An electron in a layer with an electric field, a magnetic field and a Robin wall: local-energy bounds

In effective atomic units, H = −½ d²/dz² + 10z + 8(z − 0.25)² acts in the 1D continuum region 0 < z < 1, with ∂ψ/∂z = −0.25ψ at z = 0 and ψ = 0 at z = 1. The electric force is 10, towards the left wall. A magnetic field B = 4 lies in the plane of the walls, and the momentum along them centres its parabola at z = 0.25. Bound E, the lowest level, from both sides.

Bounds, including intermediate ones, are rounded outwards (lower ones down, upper ones up). Gaps and shortfalls come from the printed numbers.

Since 0.5 + 6z + 8z² ≥ 0.5, and the lowest level without it is at least 0.9705, E ≥ 1.470.

Put z = x and write ψ = f(x). On 0 < x < 1,
  Hf = [−f″ + (1 + 12x + 16x²)f]/2.
The boundary conditions are f′(0) = −(1/4)f(0) and f(1) = 0. If f > 0 inside, E lies between the extremes of the local energy e = Hf/f (Barta). For e to stay finite, f needs f″(1) = 0.

For f = a₀ + a₁x + a₂x² + a₃x³ that means a₀ + 4a₁ = 0, a₀ + a₁ + a₂ + a₃ = 0 and a₂ + 3a₃ = 0, so f = 8 − 2x − 9x² + 3x³ = (1 − x)(8 + 6x − 3x²). Then e = (26 + 102x + 197x² + 60x³ − 48x⁴)/(16 + 12x − 6x²), which is least at x = 0 and greatest at x = 1, so 1.625 ≤ E ≤ 337/22.

Degree 4 allows:
  f = (1 − x)(4 + 3x − 12x² + 7x³) = 4 − x − 15x² + 19x³ − 7x⁴,
  f′ = −1 − 30x + 57x² − 28x³,
  f″ = −30 + 114x − 84x²,
  2·Hf = 34 − 67x + 121x² − 177x³ − 19x⁴ + 220x⁵ − 112x⁶,
  e = (34 − 33x + 88x² − 89x³ − 108x⁴ + 112x⁵)/(8 + 6x − 24x² + 14x³).
Expand both polynomials in x^j(1 − x)^(5 − j):
j | numerator | denominator | ratio
0 | 34 | 8 | 4.25
1 | 137 | 46 | 2.98
2 | 296 | 80 | 3.70
3 | 317 | 58 | 5.47
4 | 16 | 20 | 0.80
5 | 4 | 4 | 1.00
The denominators are positive, so f has no other zero and e is a weighted mean of the ratios. Rows 4 and 3 prove 0.80 ≤ E ≤ 5.47. Subdivision sharpens that to 0.99 ≤ E ≤ 4.25, with e least near x = 0.993.

Degree 7 does better:
  f = (1 − x)(20 + 15x − 49x² − 15x³ + 93x⁴ − 74x⁵ + 21x⁶) = 20 − 5x − 64x² + 34x³ + 108x⁴ − 167x⁵ + 95x⁶ − 21x⁷,
  f′ = −5 − 128x + 102x² + 432x³ − 835x⁴ + 570x⁵ − 147x⁶,
  f″ = −128 + 204x + 1296x² − 3340x³ + 2850x⁴ − 882x⁵,
  2·Hf = 148 + 31x − 1100x² + 2526x³ − 3358x⁴ + 2555x⁵ − 181x⁶ − 1553x⁷ + 1268x⁸ − 336x⁹,
  e = (148 + 179x − 921x² + 1605x³ − 1753x⁴ + 802x⁵ + 621x⁶ − 932x⁷ + 336x⁸)/(40 + 30x − 98x² − 30x³ + 186x⁴ − 148x⁵ + 42x⁶).
Expand both polynomials in x^j(1 − x)^(8 − j):
j | numerator | denominator | ratio
0 | 148 | 40 | 3.700
1 | 1363 | 350 | 3.894
2 | 4476 | 1232 | 3.633
3 | 8126 | 2252 | 3.608
4 | 9082 | 2416 | 3.759
5 | 5973 | 1626 | 3.673
6 | 2647 | 694 | 3.814
7 | 640 | 176 | 3.636
8 | 85 | 22 | 3.864
Rows 3 and 1, rounded outwards, prove 3.608 ≤ E ≤ 3.895. Subdivision sharpens that to 3.689 ≤ E ≤ 3.864, with e least near x = 0.42.

The next level is Δ ≈ 13.1 higher. Polynomials fitted to flatten e about a numerical solution's energy, checked exactly, give:
degree | lower | upper | gap/Δ | seconds
5 | 3.54 | 4.16 | 0.047 | 0.008
7 | 3.700 | 3.755 | 0.0042 | 0.01
9 | 3.7276 | 3.7318 | 3.2e-4 | 0.01
11 | 3.729685 | 3.729698 | 9.9e-7 | 0.02

At E ≈ 3.730 the eigenfunction's series begins 1 − 0.25x − 3.23x² + 2.27x³ + 2.82x⁴ − 2.87x⁵, and f/20 begins 1 − 0.25x − 3.2x² + 1.7x³ + 5.4x⁴ − 8.35x⁵. The printed f of degree 7 has ⟨z⟩ ≈ 0.2185, against 0.2190 for the eigenfunction (both uncertified). Its bounds are 0.013 Δ apart, while its mean energy is only 2.1e-6 Δ above E (from unrounded values). The comparison bound falls short of the best upper bound by 0.17 Δ (potential's minimum).

The lowest level of H + gz is concave in g, with slope ⟨z⟩. Local-energy bounds put it above 3.751567 at g = 0.1, above 3.707775 at g = −0.1 and below 3.729692 at g = 0. The two chords give 0.21875 ≤ ⟨z⟩ ≤ 0.21917.